The best order of 8 unequal ions in a linear harmonic trap

8 classical particles move on the x axis: 4 of kind A (charge q = 2, trap energy x²), 2 of kind B (charge q = 4, trap energy 2x²) and 2 of kind C (charge q = 9, trap energy 4.5x²). A pair at distance r adds qq′/r. Find the order in the ground state, and enclose its energy E₀.

Bounds, including the cost of other orders, are rounded outwards (lower ones down, upper ones up), and the closest rival's energy down and its slack up. Percentages come from the printed bounds.

Clusters first. Write each trap energy as kx²/2. The k total 34, so Lagrange's identity bounds the trap energy below by Σ_pairs kk′r²/68, and each pair can be minimized alone.
pair | number | energy | best r | minimum
AA | 6 | (1/17)r² + 4/r | 3.24 | 1.8521
AB | 8 | (2/17)r² + 8/r | 3.24 | 3.7041
AC | 8 | (9/34)r² + 18/r | 3.24 | 8.3343
BB | 1 | (4/17)r² + 16/r | 3.24 | 7.4083
BC | 4 | (9/17)r² + 36/r | 3.24 | 16.6687
CC | 1 | (81/68)r² + 81/r | 3.24 | 37.5045
So E₀ ≥ 219.00. The sum of a triple's three such pair energies has the minimum (certified as below) AAA 6.199 (×4), ABA 10.096 (×12), ACA 19.534 (×12), ABB 16.279 (×4), ACB 30.578 (×16), ACC 57.773 (×4), BCB 44.208 (×2), BCC 77.534 (×2). Each pair lies in 6 triples, and dividing the total by 6 gives E₀ ≥ 234.88. The 70 clusters of 4, divided by 15, give 249.52. The 56 clusters of 5, divided by 20, give 261.51.

In a fixed order each pair energy is convex in x′ − x, so it lies above its tangent at trial positions, a constant force qq′/r². The particles then decouple. With G the net force on one from the others, minimizing kx²/2 − Gx gives E ≥ E_trial − Σ (kx − G)²/(2k) for that whole order. Take AABCCBAA at −4.45, −3.5, −2.47, −0.93, 0.93, 2.47, 3.5, 4.45. For each later particle, a row gives the distance, the pair energy and the force on that particle.
A₁ | 0.95, 4.211, 4.432 | 1.98, 4.04, 2.041 | 3.52, 5.114, 1.453 | 5.38, 3.346, 0.622 | 6.92, 1.156, 0.167 | 7.95, 0.503, 0.063 | 8.9, 0.449, 0.05
A₂ | 1.03, 7.767, 7.541 | 2.57, 7.004, 2.725 | 4.43, 4.063, 0.917 | 5.97, 1.34, 0.224 | 7, 0.571, 0.082 | 7.95, 0.503, 0.063
B₃ | 1.54, 23.377, 15.18 | 3.4, 10.588, 3.114 | 4.94, 3.239, 0.656 | 5.97, 1.34, 0.224 | 6.92, 1.156, 0.167
C₄ | 1.86, 43.548, 23.413 | 3.4, 10.588, 3.114 | 4.43, 4.063, 0.917 | 5.38, 3.346, 0.622
C₅ | 1.54, 23.377, 15.18 | 2.57, 7.004, 2.725 | 3.52, 5.114, 1.453
B₆ | 1.03, 7.767, 7.541 | 1.98, 4.04, 2.041
A₇ | 0.95, 4.211, 4.432
particle | G | kx | slack
A₁ | −8.828 | −8.9 | 0.0013
A₂ | −7.12 | −7 | 0.0036
B₃ | −9.759 | −9.88 | 0.0018
C₄ | −8.708 | −8.37 | 0.0063
C₅ | 8.708 | 8.37 | 0.0063
B₆ | 9.759 | 9.88 | 0.0018
A₇ | 7.12 | 7 | 0.0036
A₈ | 8.828 | 8.9 | 0.0013
The rows' pair energies sum to 18.819 + 21.248 + 39.7 + 61.545 + 35.495 + 11.807 + 4.211, and the trap adds 96.293. The minimum for AABCCBAA is therefore in [289.091, 289.118].

trial for AABCCBAA | lower | upper | gap/E₀
equal spacing 1.3 from −4.55, matched to the equilibrium | 179 | 303 | 43%
equilibrium rounded to 0.1 | 286.7 | 289.4 | 0.93%
equilibrium rounded to 0.01 | 289.091 | 289.118 | 0.0093%
equilibrium rounded to 0.001 | 289.115764 | 289.115800 | 1.2×10⁻⁵%
Measured from the final upper bound, the cluster bounds leave 24%, 19%, 14% and 9.5%.

The closest rival, AABCCABA, taken at −4.45, −3.51, −2.47, −0.94, 0.93, 2.2, 3.18, 4.39, has the unbalanced forces −0.03, 0.147, −0.214, 0.282, −0.332, 0.002, 0.195, −0.059, so it can't go below its energy less its slack, 289.523 − 0.028 = 289.495. Certifying all 216 orders (up to reflection) at their equilibria, in interval arithmetic, took 0.3 s. The table has the lowest 14 and the highest two.
rank | order | spacings | E, at least
1 | AABCCBAA | 0.94, 1.03, 1.54, 1.87, 1.54, 1.03, 0.94 | 289.115795
2 | AABCCABA | 0.94, 1.03, 1.54, 1.86, 1.27, 0.98, 1.20 | 289.521
3 | AAACCBBA | 0.94, 0.81, 1.32, 1.87, 1.49, 1.21, 1.21 | 289.621
4 | ABACCABA | 1.20, 0.98, 1.27, 1.86, 1.27, 0.98, 1.20 | 289.927
5 | AAABCCBA | 0.92, 0.78, 0.93, 1.47, 1.88, 1.64, 1.24 | 289.970
6 | AABACCBA | 0.93, 1.01, 0.92, 1.22, 1.87, 1.64, 1.24 | 290.096
7 | AABCACBA | 0.94, 1.03, 1.52, 1.22, 1.23, 1.62, 1.23 | 290.101
8 | AABBCCAA | 0.93, 1.01, 1.12, 1.44, 1.90, 1.45, 0.98 | 290.20
9 | AABCBCAA | 0.94, 1.03, 1.52, 1.44, 1.47, 1.44, 0.98 | 290.22
10 | AAACBCBA | 0.93, 0.81, 1.31, 1.44, 1.45, 1.62, 1.23 | 290.29
11 | AACACBBA | 0.98, 1.44, 1.24, 1.22, 1.48, 1.20, 1.20 | 290.52
12 | ABACACBA | 1.20, 0.98, 1.26, 1.21, 1.22, 1.62, 1.23 | 290.52
13 | AACBCABA | 0.98, 1.44, 1.47, 1.44, 1.26, 0.98, 1.20 | 290.64
14 | AABCCAAB | 0.94, 1.03, 1.53, 1.86, 1.25, 0.75, 1.04 | 290.66
215 | CABAAABC | 1.24, 0.84, 0.77, 0.59, 0.60, 0.80, 1.48 | 306.42
216 | CBAAAABC | 1.48, 0.79, 0.59, 0.58, 0.59, 0.79, 1.48 | 307.10
The first equilibrium's energy is at most 289.115796. So 289.115795 ≤ E₀ ≤ 289.115796, and the ground state is AABCCBAA. Any inequivalent order costs at least 0.40 more, about 0.14% of E₀.